Certifying the spin gap of an acyclic C₁₂H₁₄ non-Kekulé diradical in the Pariser–Parr–Pople model

The molecule is C₁₂H₁₄, with the SMILES [CH2]C(=C)C=CC=CC=C([CH2])C=C. Its 12 carbons, numbered in that order, have one π orbital each, and the 11 bonds are 1–2–3, 4–5–…–10, 11–12, 2–4 and 9–11. The Hamiltonian is H = −t Σ hᵢⱼ + U Σ nᵢ↑nᵢ↓ + Σ Vᵢⱼ(nᵢ − 1)(nⱼ − 1), where hᵢⱼ = Σσ (c†ᵢσ cⱼσ + h.c.) hops along a bond. Here t = 2.4 eV and U = 11.13 eV. The geometry is idealized as flat, with bonds of 1.4 Å and 120° angles; 3–2–4–5, 2–4–5–6, 4–5–6–7, 5–6–7–8, 6–7–8–9, 7–8–9–11 and 8–9–11–12 are trans. The last sum has each pair of atoms once. At r Å apart, Vᵢⱼ is the Mataga–Nishimoto form U/(1 + Ur/14.4) rounded to 0.01 eV, which at the shortest distances gives 5.35 eV at 1.40 Å, 3.87 eV at 2.425 Å and 3.52 eV at 2.80 Å.

For 12 π electrons in this finite lattice model, E(S) is the lowest energy with total spin S. Which spin lies lowest, and by how much?

Bounds are rounded outwards (lower ones down, upper ones up). Gaps and ratios come from the rounded numbers.

The Hückel levels are ±4.8634, ±4.5279, ±3.5253, ±2.1930, ±1.4032 and 0 (twice) eV, so 12 free electrons leave an open shell, with two in the two orbitals at 0 eV. That level is spanned by |1⟩ − |3⟩ and |1⟩ − |4⟩ + |6⟩ − |8⟩ + |10⟩. Atoms 1, 3, 4, 6, 8, 10 and 11 form one sublattice, against five in the other, so Ovchinnikov's rule suggests S = 1. The table has the first four of the seven possible spins.

S | multiplets | free electrons | E(S) ≤ (Lanczos vector)
0 | 226,512 | −33.03 | −19.494
1 | 382,239 | −33.03 | −19.770
2 | 196,625 | −30.22 | −18.012
3 | 44,044 | −25.83 | −15.446

The trial states suggest Δ = E(0) − E(1) ≈ 0.276 eV, but a positive lower bound on Δ needs a lower bound on E(0) above −19.770 eV. We minimize ⟨H⟩ over moments for which ⟨A†B⟩ is a positive semidefinite matrix, and verify the dual solution in interval arithmetic. The sector enters as ⟨A†Z⟩ = 0 for Z = Σnᵢ − 12 and the total Sᶻ − S and S⁺, which annihilate a multiplet's top state. Moments are averaged over particle–hole conjugation. Rung 0 draws A and B from 1, cᵢσ, nᵢ, nᵢ↑nᵢ↓, cᵢ↑cᵢ↓ and the spins Sᵢ, and each later rung adds a family, all together with adjoints, spin-rotated images and i ↔ j.

rung | added | moments | seconds | E(0) ≥ | E(1) ≥ | Δ ≥ | Δ ≤
0 | – | 311 and 552 | 0.4 | −33.026 | −33.026 | −13.256 | 13.532
1 | nᵢ↓cᵢ↑ on the 12 atoms | 408 and 750 | 0.7 | −23.271 | −22.750 | −3.501 | 3.256
2 | c†ᵢσ cⱼσ′ and cᵢσ cⱼσ′ on the 11 bonds | 812 and 1735 | 5.5 | −21.175 | −20.875 | −1.405 | 1.381
3 | Sᶻᵢcⱼ↑ + S⁻ᵢcⱼ↓ on the 11 bonds | 1118 and 2347 | 10 | −20.487 | −20.377 | −0.717 | 0.883
4 | nᵢcⱼ↑ on the 11 bonds | 1596 and 3315 | 26 | −20.393 | −20.287 | −0.623 | 0.793

No rung proves Δ > 0: the last leaves 0.899 eV between the bounds on E(0), which is 3.3 times the expected gap. The differences of each rung's two lower bounds, −0.521, −0.300, −0.110 and −0.106 eV from rung 1 on, are only estimates, and rungs 1, 2, 3 and 4 have the sign opposite to the trial states'.

Fixing Sᶻ = 0 alone could never prove this order, since the triplet has such a component too. At rung 2 the bound with no condition on the spin is −21.302 eV, against −21.175 eV for S = 0.

Some uncertified moments at rung 4, beside the trial states', are:

moment | S = 0, optimum | S = 0, trial | S = 1, optimum | S = 1, trial
⟨Sᶻ₁⟩ | 0.000 | 0.000 | 0.319 | 0.335
⟨Sᶻ₂⟩ | 0.000 | 0.000 | −0.087 | −0.110
⟨Sᶻ₃⟩ | 0.000 | 0.000 | 0.320 | 0.337
⟨Sᶻ₄⟩ | 0.000 | 0.000 | 0.152 | 0.196
⟨Sᶻ₅⟩ | 0.000 | 0.000 | −0.051 | −0.101
⟨Sᶻ₆⟩ | 0.000 | 0.000 | 0.125 | 0.184
⟨Sᶻ₇⟩ | 0.000 | 0.000 | −0.039 | −0.088
⟨Sᶻ₈⟩ | 0.000 | 0.000 | 0.122 | 0.168
⟨h₁₂⟩ | 1.102 | 1.186 | 1.093 | 1.120
⟨h₂₃⟩ | 1.099 | 1.174 | 1.090 | 1.114
⟨h₂₄⟩ | 0.866 | 0.581 | 0.876 | 0.803
⟨h₄₅⟩ | 1.286 | 1.488 | 1.232 | 1.251
⟨h₅₆⟩ | 1.052 | 0.802 | 1.099 | 1.074
⟨h₆₇⟩ | 1.153 | 1.274 | 1.114 | 1.064
⟨h₇₈⟩ | 1.178 | 1.048 | 1.212 | 1.252
⟨h₈₉⟩ | 0.960 | 0.951 | 0.943 | 0.843
electrons per orbital at −2.1930 | 1.841 | 1.807 | 1.830 | 1.821
electrons per orbital at −1.4032 | 1.746 | 1.746 | 1.714 | 1.740
electrons per orbital at 0.0000 | 1.000 | 1.000 | 1.000 | 1.000
electrons per orbital at 1.4032 | 0.254 | 0.254 | 0.286 | 0.260

For the plain Hubbard model on the same graph, in units of t, the first rungs give these lower bounds on Δ.

model | E(1) ≤ | E(0) ≤ | difference | rung 1 | rung 2 | rung 3
Hubbard, U = 1t | −11.203 | −11.126 | 0.077 | −0.334 | −0.292 | −0.116
Hubbard, U = 2t | −9.125 | −9.017 | 0.108 | −0.678 | −0.550 | −0.229
Hubbard, U = 4t | −6.259 | −6.154 | 0.105 | −1.111 | −0.852 | −0.362